An interlayer exciton above a metal gate

The carriers' planes are d = 0.25 apart, and the nearer is 15 from the gate, so v = 1/√(r² + 0.0625) − 1/√(r² + 915.0625). In excitonic units the relative motion in the continuum plane has H = −½∇² + V, with V = −v. Enclose E, the lowest level with angular momentum m = 0.

Bounds are rounded outwards (lower ones down, upper ones up), and coefficients so as to raise the parabola. Gaps and percentages come from the printed numbers.

Near 0, v ≈ 480/121, and far out v ≈ 457.5/r³. Since V ≥ −1/r, the Coulomb level with no nodes, n = 1/2, gives E ≥ −1²/(2·0.5²) = −2. V is concave in r², so it lies below the parabola −1.274 + 0.3484r² that touches at r = 1.1. Its frequency is ω = √0.6968, so E ≤ −1.274 + ω ≤ −0.439.

The positive function ψ = (r + 0.23)^(0.322) exp(−1.4r) has
  Hψ/ψ = V − 0.98 + 1.1508/(r + 0.23) + 0.109158/(r + 0.23)².
Interval arithmetic shows that this exceeds −0.983 everywhere, so by Barta's theorem E does too.
Some values, each from the unrounded v:
r | r·v | V | parabola | Hψ/ψ
0.03 | 0.118 | −3.94 | −1.27 | 1.12
0.09 | 0.336 | −3.73 | −1.27 | −0.0482
0.2 | 0.618 | −3.09 | −1.26 | −0.804
0.5 | 0.878 | −1.76 | −1.19 | −0.955
0.7 | 0.919 | −1.31 | −1.10 | −0.929
0.9 | 0.934 | −1.04 | −0.992 | −0.914
1 | 0.937 | −0.937 | −0.926 | −0.909
2 | 0.926 | −0.463 | 0.120 | −0.905
5 | 0.836 | −0.167 | 7.44 | −0.923

Temple's E ≥ ⟨H⟩ − variance/(ρ − ⟨H⟩) needs a floor ρ under all but one level of m = 0. Counting nodes in a staircase below V gives ρ = −0.139. The trial φ = (1 + 1.9r)exp(−1.9r) has Hφ = (3.61 − 3.4295r)exp(−1.9r) + Vφ, so ⟨H⟩ ≈ 0.6017 − 1.4838 = −0.8821, the first term being kinetic, with variance 0.0108. Subtracting 0.0108/0.743 gives E ≥ −0.897.

Lehmann's and Ritz's bounds from (1 + αr)exp(−αr), with a geometric sequence of α chosen afresh in each row. The moments (uncertified) are Ritz's, and the variance is that of the mixture with the highest Temple bound. Gaps are relative to the binding at the best upper bound.
functions | first α | ratio | ⟨r⟩ | ⟨v⟩ | variance | lower | upper | gap/binding | seconds, given the α
1 | 1.9 | – | 0.819 | 1.48 | 0.011 | −0.897 | −0.882 | 0.017 | 0.02
2 | 1.4 | 1.5 | 0.894 | 1.41 | 0.0038 | −0.8930 | −0.8887 | 0.0048 | 0.03
3 | 1.7 | 2 | 0.880 | 1.42 | 0.0015 | −0.8901 | −0.8885 | 0.0018 | 0.03
5 | 0.9 | 2 | 0.900 | 1.41 | 9.0e-4 | −0.88929 | −0.88903 | 2.9e-4 | 0.04
8 | 1 | 1.5 | 0.901 | 1.41 | 4.4e-7 | −0.88920446 | −0.88920433 | 1.5e-7 | 0.2

So −0.88920446 ≤ E ≤ −0.88920433. Half of the variance comes from r < 1.6 with one function, and from r < 3.7 with 8. Relative to the binding energy, the earlier lower bounds fall short of the best upper one by 125% (Coulomb) and 11% (Barta).

Varying d:
d | parabola | lower | upper
0.0875 | −0.462 | −1.30749 | −1.30743
0.175 | −0.451 | −1.03445 | −1.03443
0.25 | −0.439 | −0.88921 | −0.88920
0.35 | −0.419 | −0.75576 | −0.75575
0.7 | −0.35 | −0.50850 | −0.50849